The best order of 4 unequal parallel dipoles in a linear harmonic trap

4 classical particles move on the x axis: 2 of kind A (moment q = 2, trap energy x²), 1 of kind B (moment q = 4, trap energy 2x²) and 1 of kind C (moment q = 9, trap energy 4.5x²). A pair at distance r adds qq′/r³. Find the order in the ground state, and enclose its energy E₀.

Bounds, including the cost of other orders, are rounded outwards (lower ones down, upper ones up), and the closest rival's energy down and its slack up. Percentages come from the printed bounds.

Clusters first. Write each trap energy as kx²/2. The k total 17, so Lagrange's identity bounds the trap energy below by Σ_pairs kk′r²/34, and each pair can be minimized alone.
pair | number | energy | best r | minimum
AA | 1 | (2/17)r² + 4/r³ | 2.195 | 0.9451
AB | 2 | (4/17)r² + 8/r³ | 2.195 | 1.8901
AC | 2 | (9/17)r² + 18/r³ | 2.195 | 4.2528
BC | 1 | (18/17)r² + 36/r³ | 2.195 | 8.5055
So E₀ ≥ 21.73. The sum of a triple's three such pair energies has the minimum (certified as below) ABA 5.801 (×1), ACA 10.664 (×1), ACB 16.958 (×2). Each pair lies in 2 triples, and dividing the total by 2 gives E₀ ≥ 25.19.

In a fixed order each pair energy is convex in x′ − x, so it lies above its tangent at trial positions, a constant force 3qq′/r⁴. The particles then decouple. With G the net force on one from the others, minimizing kx²/2 − Gx gives E ≥ E_trial − Σ (kx − G)²/(2k) for that whole order. Take ABCA at −2.7, −1.2, 0.6, 2.4. For each later particle, a row gives the distance, the pair energy and the force on that particle.
A₁ | 1.5, 2.37, 4.741 | 3.3, 0.501, 0.455 | 5.1, 0.03, 0.018
B₂ | 1.8, 6.173, 10.288 | 3.6, 0.171, 0.143
C₃ | 1.8, 3.086, 5.144
particle | G | kx | slack
A₁ | −5.214 | −5.4 | 0.0086
B₂ | −5.69 | −4.8 | 0.099
C₃ | 5.599 | 5.4 | 0.0022
A₄ | 5.305 | 4.8 | 0.064
The rows' pair energies sum to 2.901 + 6.344 + 3.086, and the trap adds 17.550. The minimum for ABCA is therefore in [29.70, 29.89].

trial for ABCA | lower | upper | gap/E₀
equal spacing 1.7 from −2.75, matched to the equilibrium | 23.7 | 30.6 | 23%
equilibrium rounded to 0.1 | 29.70 | 29.89 | 0.64%
equilibrium rounded to 0.01 | 29.852 | 29.863 | 0.037%
equilibrium rounded to 0.001 | 29.8620107 | 29.8620196 | 3.0×10⁻⁵%
Measured from the final upper bound, the cluster bounds leave 27% and 16%.

The closest rival, AACB, taken at −2.81, −1.55, 0.08, 2, has the unbalanced forces 0.04, 0.06, −0.243, 0.143, so it can't go below its energy less its slack, 30.566 − 0.008 = 30.558. Certifying all 6 orders (up to reflection) at their equilibria, in interval arithmetic, took under 0.01 s.
rank | order | spacings | E, at least
1 | ABCA | 1.48, 1.83, 1.84 | 29.8620181
2 | AACB | 1.26, 1.63, 1.93 | 30.565
3 | ACAB | 1.83, 1.56, 1.34 | 31.66
4 | AABC | 1.23, 1.30, 1.78 | 33.80
5 | ABAC | 1.45, 1.26, 1.52 | 34.47
6 | BAAC | 1.29, 1.06, 1.50 | 36.91
The first equilibrium's energy is at most 29.8620182. So 29.8620181 ≤ E₀ ≤ 29.8620182, and the ground state is ABCA. Any inequivalent order costs at least 0.70 more, about 2.3% of E₀.